# Squares that vanish on the high-spin state: the two half-filled orbitals of the triplet [N]CO with its C–O bond stretched to 1.60 Å

The triplet CH₃NO (SMILES [N]CO), with its C–O bond stretched from 1.41 to 1.60 Å. Its heavy atoms lie in the xy plane. We keep 2 electrons in 2 localized ROHF/cc-pVDZ orbitals of the triplet, and freeze the other 22. Half filled in the mean field: 1 = p(N), 2 = pz(N).

H = Σ h_pq E_pq + ½ Σ (pq|rs) (E_pq E_rs − δ_qr E_ps), where E_pq = a†_p↑ a_q↑ + a†_p↓ a_q↓. It is defined by these rounded integrals, in millihartree, with h_pq = h_qp and (pq|rs) = (qp|rs) = (rs|pq). Any others are zero.
h11 = −1076, h22 = −1060
(11|11) = 641, (11|22) = 583, (22|22) = 654
(12|12) = 31

Proved bounds are rounded outwards. Means, estimates and other approximate numbers below are rounded one at a time, so a list of them can miss its exact total in the last digit, and one that shows as zero may just be small.

The determinant |↑↑⟩, with every spin up, is the only one with its spin, so it is an exact eigenstate. Its energy is E₀ = −1076 − 1060 + 583 − 31 = −1584. Is it the lowest state of 2 electrons, and by how much? The aim is to decide that by writing H − E₀ as a sum of squares |A|² = A†A with nothing left over.

Diagonalizing in floating point finds no lower state, so try to prove that there is none.

## Which squares can appear

The squares must add up to zero in this state, so each A must annihilate it. Write E12 for E_pq with p = 1 and q = 2, n1 = E11 and T12 = E12 + E21. The state has no singlet pair to remove and no room to add one, so P_pp = a_p↓ a_p↑ and P_pq = a_q↓ a_p↑ + a_p↓ a_q↑ annihilate it, and so do their adjoints. No electron can move either, so E_pq − δ_pq annihilates it too. Operators that remove a triplet pair don't, so the repulsion of triplet pairs has to be disposed of in some other way. Between the pairs pq and rs it is (pr|qs) − (ps|qr), with the lower triangle
12: 552

## Cancelling the triplet repulsion

Each electron has one partner, so for any symmetric matrix λ we may subtract λ(1) + λ(2) from the repulsion of every pair if we add λ to h. With one triplet pair, half its repulsion on the diagonal of λ cancels it:
λ11 = 276, λ22 = 276

What remains is H − E₀ = Σ M_xy P_x†P_y + f. Between the pairs pq and rs, M is half of (pr|qs) + (ps|qr) for the shifted repulsion:
P11: 89
P22: 31, 102
P12: 0, 0, 31
The one-electron part f vanishes in the high-spin state. With its highest level taken as zero, it is
f = 16 − 16 n1

## Paying for the one-electron part

Let N_s = Σ |P_pp|² + ½ Σ_{p<q} |P_pq|² count the singlet pairs. It equals (2 − S(S + 1))/2 for total spin S, and so does the same sum for the adjoints. Call the margin of a matrix the largest γ for which its quadratic form is still a sum of squares after subtracting γ N_s. It is the lowest eigenvalue between normalized pairs, which we round down and check exactly. M has the margin 62, but f favours pairing the electrons in its lowest eigenvectors, and has to be paid for first.

The squares of the adjoints supply one-electron terms. For different p, q and r,
P_pp P_pp† − P_pp† P_pp = 1 − n_p
P_pq P_pq† − P_pq† P_pq = 2 − n_p − n_q
P_pq P_pp† − P_pp† P_pq = −E_pq
So look for a symmetric Q with Σ Q_xy (P_y P_x† − P_x† P_y) = f, up to a multiple of the fixed number of electrons. Then what remains is Σ Q_xy P_y P_x† + Σ (M − Q)_xy P_x†P_y. The simplest solution pays for each level with its own P_pp, and for each hop with the P_pp of the lower of its two orbitals:
Q(P11, P11) = 16
Q has the margin 0 and M − Q has 53.2, so H − E₀ ≥ 53.2 N_s.

There are more unknowns than equations, so the other pairs can share the load. A numerical search for the largest total margin reaches about 57.2 (computed, not proved), and its rounded Q is
Q(P11, P11) = 22, Q(P22, P22) = 6, Q(P11, P22) = 11
Q has the margin 0 and M − Q has 56.7, so H − E₀ ≥ 56.7 N_s.

## Result

So it is proved that the multiplet with S = 1 is the only ground state of this Hamiltonian, as Hund's first rule would suggest, with the energy −1584 exactly, and that every other spin lies above it by at least the amount in the table. Only these orbitals take part, and they were optimized for one spin, so this doesn't settle the molecule's own spin.
The last column comes from diagonalizing in floating point, and isn't part of the proof.

| S | N_s | lower bound on its energy minus E₀ | computed |
| --- | --- | --- | --- |
| 0 | 1 | 56.7 | 57.2 |

# The same method for the three half-filled orbitals of V(CO)₃ with its V–C2, V–C4 and V–C6 bonds stretched to 3.30 Å, taken as a quartet

V(CO)₃, trigonal planar at the metal, with its V–C2, V–C4 and V–C6 bonds stretched from 1.92 to 3.30 Å. It lies in the xz plane. Bond lengths in Å: C6–O7 1.15. We keep 3 electrons in 3 localized ROHF/6-31G orbitals of the quartet, and freeze the other 62. Half filled in the mean field: 1 = dxy(V), 2 = d(V), 3 = dxz(V).

H = Σ h_pq E_pq + ½ Σ (pq|rs) (E_pq E_rs − δ_qr E_ps), where E_pq = a†_p↑ a_q↑ + a†_p↓ a_q↓. It is defined by these rounded integrals, in millihartree, with h_pq = h_qp and (pq|rs) = (qp|rs) = (rs|pq). Any others are zero.
h11 = −1793, h22 = −1789, h33 = −1788
(11|11) = 750, (11|22) = 689, (11|33) = 689, (22|22) = 747, (22|33) = 688, (33|33) = 744
(12|12) = 29, (13|13) = 29, (23|23) = 29

The determinant |↑↑↑⟩, with every spin up, is the only one with its spin, so it is an exact eigenstate. Its energy is E₀ = −1793 − 1789 − 1788 + 689 + 689 + 688 − 29 − 29 − 29 = −3391. Is it the lowest state of 3 electrons, and by how much? The aim is to decide that by writing H − E₀ as a sum of squares |A|² = A†A with nothing left over.

Diagonalizing in floating point finds no lower state, so try to prove that there is none.

## Which squares can appear

The state has no singlet pair to remove and no room to add one, so P_pp = a_p↓ a_p↑ and P_pq = a_q↓ a_p↑ + a_p↓ a_q↑ annihilate it, and so do their adjoints. Operators that remove a triplet pair don't, so the repulsion of triplet pairs has to be disposed of in some other way. Between the pairs pq and rs it is (pr|qs) − (ps|qr), with the lower triangle
12: 660
13: 0, 660
23: 0, 0, 659

## Cancelling the triplet repulsion

Each electron has two partners, so for any symmetric matrix λ we may subtract λ(1) + λ(2) from the repulsion of every pair if we add 2 λ to h. With three orbitals, λ has just as many elements as the triplet matrix, and cancels it exactly. The diagonal needs λ_pp + λ_qq = (pp|qq) − (pq|pq), and the rest λ_pq = (pq|rr) − (pr|rq), where r is the third orbital:
λ11 = 330.5, λ22 = 329.5, λ33 = 329.5

What remains is H − E₀ = Σ M_xy P_x†P_y + f. Between the pairs pq and rs, M is half of (pr|qs) + (ps|qr) for the shifted repulsion:
P11: 89
P22: 29, 88
P33: 29, 29, 85
P12: 0, 0, 0, 29
P13: 0, 0, 0, 0, 29
P23: 0, 0, 0, 0, 0, 29
The one-electron part f vanishes in the high-spin state. With its highest level taken as zero, it is
f = 4 − 3 n1 − n2

## Paying for the one-electron part

Let N_s = Σ |P_pp|² + ½ Σ_{p<q} |P_pq|² count the singlet pairs. It equals (3.75 − S(S + 1))/2 for total spin S, and so does the same sum for the adjoints. M has the margin 57.1, but f favours pairing the electrons in its lowest eigenvectors, and has to be paid for first.

For different p, q and r,
P_pp P_pp† − P_pp† P_pp = 1 − n_p
P_pq P_pq† − P_pq† P_pq = 2 − n_p − n_q
P_pq P_pp† − P_pp† P_pq = −E_pq
P_rq P_rp† − P_rp† P_rq = −E_pq
The simplest solution pays for each level with its own P_pp, and for each hop with the P_pp of the lower of its two orbitals:
Q(P11, P11) = 3, Q(P22, P22) = 1
Q has the margin 0 and M − Q has 56.4, so H − E₀ ≥ 56.4 N_s.

A numerical search for the largest total margin reaches about 57.1 (computed, not proved), and its rounded Q gains nothing over the simplest solution, so we keep the simplest one.

## Result

So it is proved that the multiplet with S = 3/2 is the only ground state of this Hamiltonian, as Hund's first rule would suggest, with the energy −3391 exactly, and that every other spin lies above it by at least the amount in the table. Only these orbitals take part, and they were optimized for one spin, so this doesn't settle the molecule's own spin.
The last column comes from diagonalizing in floating point, and isn't part of the proof.

| S | N_s | lower bound on its energy minus E₀ | computed |
| --- | --- | --- | --- |
| 1/2 | 1.5 | 84.6 | 86.5 |

# The same method for the two half-filled orbitals of triplet cyanic acid with its C–N bond stretched to 1.45 Å

Triplet cyanic acid (CHNO, SMILES OC#N), with its C–N bond stretched from 1.24 to 1.45 Å. It lies in the xy plane. We keep 2 electrons in 2 localized ROHF/cc-pVDZ orbitals of the triplet, and freeze the other 20. Half filled in the mean field: 1 = sp(C), 2 = p(N).

H = Σ h_pq E_pq + ½ Σ (pq|rs) (E_pq E_rs − δ_qr E_ps), where E_pq = a†_p↑ a_q↑ + a†_p↓ a_q↓. It is defined by these rounded integrals, in millihartree, with h_pq = h_qp and (pq|rs) = (qp|rs) = (rs|pq). Any others are zero.
h11 = −840, h22 = −806, h12 = −51
(11|11) = 597, (11|22) = 321, (22|22) = 669
(12|12) = 6
(11|12) = −10, (22|12) = 10

The determinant |↑↑⟩, with every spin up, is the only one with its spin, so it is an exact eigenstate. Its energy is E₀ = −840 − 806 + 321 − 6 = −1331. Is it the lowest state of 2 electrons, and by how much? The aim is to decide that by writing H − E₀ as a sum of squares |A|² = A†A with nothing left over.

Let E be the lowest energy. Diagonalizing in floating point puts it below E₀, so first prove that.

## A trial state

H is small enough to diagonalize numerically, so we use the ground state and its energy to choose a short trial state, allowing up to seven configurations and 26 determinants in all. For an upper bound, mix these configurations, where |↑↓⟩ means a†_1↑ a†_2↓ acting on the vacuum, and so on:
φ1 = |↑↓⟩ − |↓↑⟩
φ2 = |20⟩
φ3 = |02⟩
The determinant |↑↓⟩ has the energy −840 − 806 + 321 = −1325. By the Slater–Condon rules, the lower triangle of ⟨φi|H + 1325|φj⟩ is
φ1: 12
φ2: −122, 242
φ3: −82, 6, 382
Take ψ = 20 φ1 + 9 φ2 + 4 φ3. Then ⟨ψ|H + 1325|ψ⟩ = −26094 and ⟨ψ|ψ⟩ = 897, so E ≤ −1325 − 26094/897 ≤ −1354.0.

That is at least 23 below E₀, so the high-spin state isn't the ground state, and something must be left over. The same squares will then bound how much lower the other spins can be.

## Which squares can appear

The state has no singlet pair to remove and no room to add one, so P_pp = a_p↓ a_p↑ and P_pq = a_q↓ a_p↑ + a_p↓ a_q↑ annihilate it, and so do their adjoints. Operators that remove a triplet pair don't, so the repulsion of triplet pairs has to be disposed of in some other way. Between the pairs pq and rs it is (pr|qs) − (ps|qr), with the lower triangle
12: 315

## Cancelling the triplet repulsion

Each electron has one partner, so for any symmetric matrix λ we may subtract λ(1) + λ(2) from the repulsion of every pair if we add λ to h. With one triplet pair, half its repulsion on the diagonal of λ cancels it:
λ11 = 157.5, λ22 = 157.5

What remains is H − E₀ = Σ M_xy P_x†P_y + f. Between the pairs pq and rs, M is half of (pr|qs) + (ps|qr) for the shifted repulsion:
P11: 282
P22: 6, 354
P12: −10, 10, 6
The one-electron part f vanishes in the high-spin state. With its highest level taken as zero, it is
f = 34 − 34 n1 − 51 T12

## Paying for the one-electron part

Let N_s = Σ |P_pp|² + ½ Σ_{p<q} |P_pq|² count the singlet pairs. It equals (2 − S(S + 1))/2 for total spin S, and so does the same sum for the adjoints. M has the margin 10.6, but f favours pairing the electrons in its lowest eigenvectors, and has to be paid for first.

The simplest solution pays for each level with its own P_pp, and for each hop with the P_pp of the lower of its two orbitals:
Q(P11, P11) = 34, Q(P11, P12) = 51
Q has the margin −57.2 and M − Q has −16.9, so H − E₀ ≥ −74.1 N_s.

A numerical search for the largest total margin reaches about −23.1 (computed, not proved), and its rounded Q is
Q(P11, P11) = 100, Q(P22, P22) = 66, Q(P12, P12) = 8, Q(P11, P22) = 82, Q(P11, P12) = 28, Q(P22, P12) = 23
Q has the margin −0.8 and M − Q has −23.3, so H − E₀ ≥ −24.1 N_s.

## Result

So it is proved that the ground state of this Hamiltonian lies between 23 and 24.1 below the high-spin state, and that each spin obeys the bound in the table.
The last column comes from diagonalizing in floating point, and isn't part of the proof.

| S | N_s | lower bound on its energy minus E₀ | computed |
| --- | --- | --- | --- |
| 0 | 1 | −24.1 | −23.1 |

# The same method for the two half-filled orbitals of triplet cyanic acid with its C–N bond stretched to 1.75 Å

Triplet cyanic acid (CHNO, SMILES OC#N), with its C–N bond stretched from 1.24 to 1.75 Å. It lies in the xy plane. We keep 2 electrons in 2 localized ROHF/cc-pVDZ orbitals of the triplet, and freeze the other 20. Half filled in the mean field: 1 = σ(C–N), 2 = p(N).

H = Σ h_pq E_pq + ½ Σ (pq|rs) (E_pq E_rs − δ_qr E_ps), where E_pq = a†_p↑ a_q↑ + a†_p↓ a_q↓. It is defined by these rounded integrals, in millihartree, with h_pq = h_qp and (pq|rs) = (qp|rs) = (rs|pq). Any others are zero.
h11 = −779, h22 = −810, h12 = 24
(11|11) = 493, (11|22) = 341, (22|22) = 677
(12|12) = 10
(11|12) = 5, (22|12) = −4

The determinant |↑↑⟩, with every spin up, is the only one with its spin, so it is an exact eigenstate. Its energy is E₀ = −779 − 810 + 341 − 10 = −1258. Is it the lowest state of 2 electrons, and by how much? The aim is to decide that by writing H − E₀ as a sum of squares |A|² = A†A with nothing left over.

Diagonalizing in floating point finds no lower state, so try to prove that there is none.

## Which squares can appear

The state has no singlet pair to remove and no room to add one, so P_pp = a_p↓ a_p↑ and P_pq = a_q↓ a_p↑ + a_p↓ a_q↑ annihilate it, and so do their adjoints. Operators that remove a triplet pair don't, so the repulsion of triplet pairs has to be disposed of in some other way. Between the pairs pq and rs it is (pr|qs) − (ps|qr), with the lower triangle
12: 331

## Cancelling the triplet repulsion

Each electron has one partner, so for any symmetric matrix λ we may subtract λ(1) + λ(2) from the repulsion of every pair if we add λ to h. With one triplet pair, half its repulsion on the diagonal of λ cancels it:
λ11 = 165.5, λ22 = 165.5

What remains is H − E₀ = Σ M_xy P_x†P_y + f. Between the pairs pq and rs, M is half of (pr|qs) + (ps|qr) for the shifted repulsion:
P11: 162
P22: 10, 346
P12: 5, −4, 10
The one-electron part f vanishes in the high-spin state. With its highest level taken as zero, it is
f = 31 − 31 n2 + 24 T12

## Paying for the one-electron part

Let N_s = Σ |P_pp|² + ½ Σ_{p<q} |P_pq|² count the singlet pairs. It equals (2 − S(S + 1))/2 for total spin S, and so does the same sum for the adjoints. M has the margin 19.5, but f favours pairing the electrons in its lowest eigenvectors, and has to be paid for first.

The simplest solution pays for each level with its own P_pp, and for each hop with the P_pp of the lower of its two orbitals:
Q(P22, P22) = 31, Q(P22, P12) = −24
Q has the margin −21.9 and M − Q has 17, so H − E₀ ≥ −4.9 N_s.

A numerical search for the largest total margin reaches about 8.7 (computed, not proved), and its rounded Q is
Q(P11, P11) = 37, Q(P22, P22) = 68, Q(P12, P12) = 3, Q(P11, P22) = 51, Q(P11, P12) = −10, Q(P22, P12) = −14
Q has the margin −1 and M − Q has 8.3, so H − E₀ ≥ 7.3 N_s.

## Result

So it is proved that the multiplet with S = 1 is the only ground state of this Hamiltonian, as Hund's first rule would suggest, with the energy −1258 exactly, and that every other spin lies above it by at least the amount in the table. Only these orbitals take part, and they were optimized for one spin, so this doesn't settle the molecule's own spin.
The last column comes from diagonalizing in floating point, and isn't part of the proof.

| S | N_s | lower bound on its energy minus E₀ | computed |
| --- | --- | --- | --- |
| 0 | 1 | 7.3 | 8.7 |

# The same method for the two half-filled orbitals of triplet cyanic acid with its C–N bond stretched to 2.55 Å

Triplet cyanic acid (CHNO, SMILES OC#N), with its C–N bond stretched from 1.24 to 2.55 Å. It lies in the xy plane. Bond lengths in Å: O–C 1.31. We keep 2 electrons in 2 localized ROHF/cc-pVDZ orbitals of the triplet, and freeze the other 20. Half filled in the mean field: 1 = p(C), 2 = p(N).

H = Σ h_pq E_pq + ½ Σ (pq|rs) (E_pq E_rs − δ_qr E_ps), where E_pq = a†_p↑ a_q↑ + a†_p↓ a_q↓. It is defined by these rounded integrals, in millihartree, with h_pq = h_qp and (pq|rs) = (qp|rs) = (rs|pq). Any others are zero.
h11 = −597, h22 = −733, h12 = −6
(11|11) = 522, (11|22) = 223, (22|22) = 699
(12|12) = 2
(11|12) = −1, (22|12) = −1

The determinant |↑↑⟩, with every spin up, is the only one with its spin, so it is an exact eigenstate. Its energy is E₀ = −597 − 733 + 223 − 2 = −1109. Is it the lowest state of 2 electrons, and by how much? The aim is to decide that by writing H − E₀ as a sum of squares |A|² = A†A with nothing left over.

Diagonalizing in floating point finds no lower state, so try to prove that there is none.

## Which squares can appear

The state has no singlet pair to remove and no room to add one, so P_pp = a_p↓ a_p↑ and P_pq = a_q↓ a_p↑ + a_p↓ a_q↑ annihilate it, and so do their adjoints. Operators that remove a triplet pair don't, so the repulsion of triplet pairs has to be disposed of in some other way. Between the pairs pq and rs it is (pr|qs) − (ps|qr), with the lower triangle
12: 221

## Cancelling the triplet repulsion

Each electron has one partner, so for any symmetric matrix λ we may subtract λ(1) + λ(2) from the repulsion of every pair if we add λ to h. With one triplet pair, half its repulsion on the diagonal of λ cancels it:
λ11 = 110.5, λ22 = 110.5

What remains is H − E₀ = Σ M_xy P_x†P_y + f. Between the pairs pq and rs, M is half of (pr|qs) + (ps|qr) for the shifted repulsion:
P11: 301
P22: 2, 478
P12: −1, −1, 2
The one-electron part f vanishes in the high-spin state. With its highest level taken as zero, it is
f = 136 − 136 n2 − 6 T12

## Paying for the one-electron part

Let N_s = Σ |P_pp|² + ½ Σ_{p<q} |P_pq|² count the singlet pairs. It equals (2 − S(S + 1))/2 for total spin S, and so does the same sum for the adjoints. M has the margin 3.9, but f favours pairing the electrons in its lowest eigenvectors, and has to be paid for first.

The simplest solution pays for each level with its own P_pp, and for each hop with the P_pp of the lower of its two orbitals:
Q(P22, P22) = 136, Q(P22, P12) = 6
Q has the margin −0.6 and M − Q has 3.7, so H − E₀ ≥ 3.1 N_s.

A numerical search for the largest total margin reaches about 3.4 (computed, not proved), and its rounded Q gains nothing over the simplest solution, so we keep the simplest one.

## Result

So it is proved that the multiplet with S = 1 is the only ground state of this Hamiltonian, as Hund's first rule would suggest, with the energy −1109 exactly, and that every other spin lies above it by at least the amount in the table. Only these orbitals take part, and they were optimized for one spin, so this doesn't settle the molecule's own spin.
The last column comes from diagonalizing in floating point, and isn't part of the proof.

| S | N_s | lower bound on its energy minus E₀ | computed |
| --- | --- | --- | --- |
| 0 | 1 | 3.1 | 3.5 |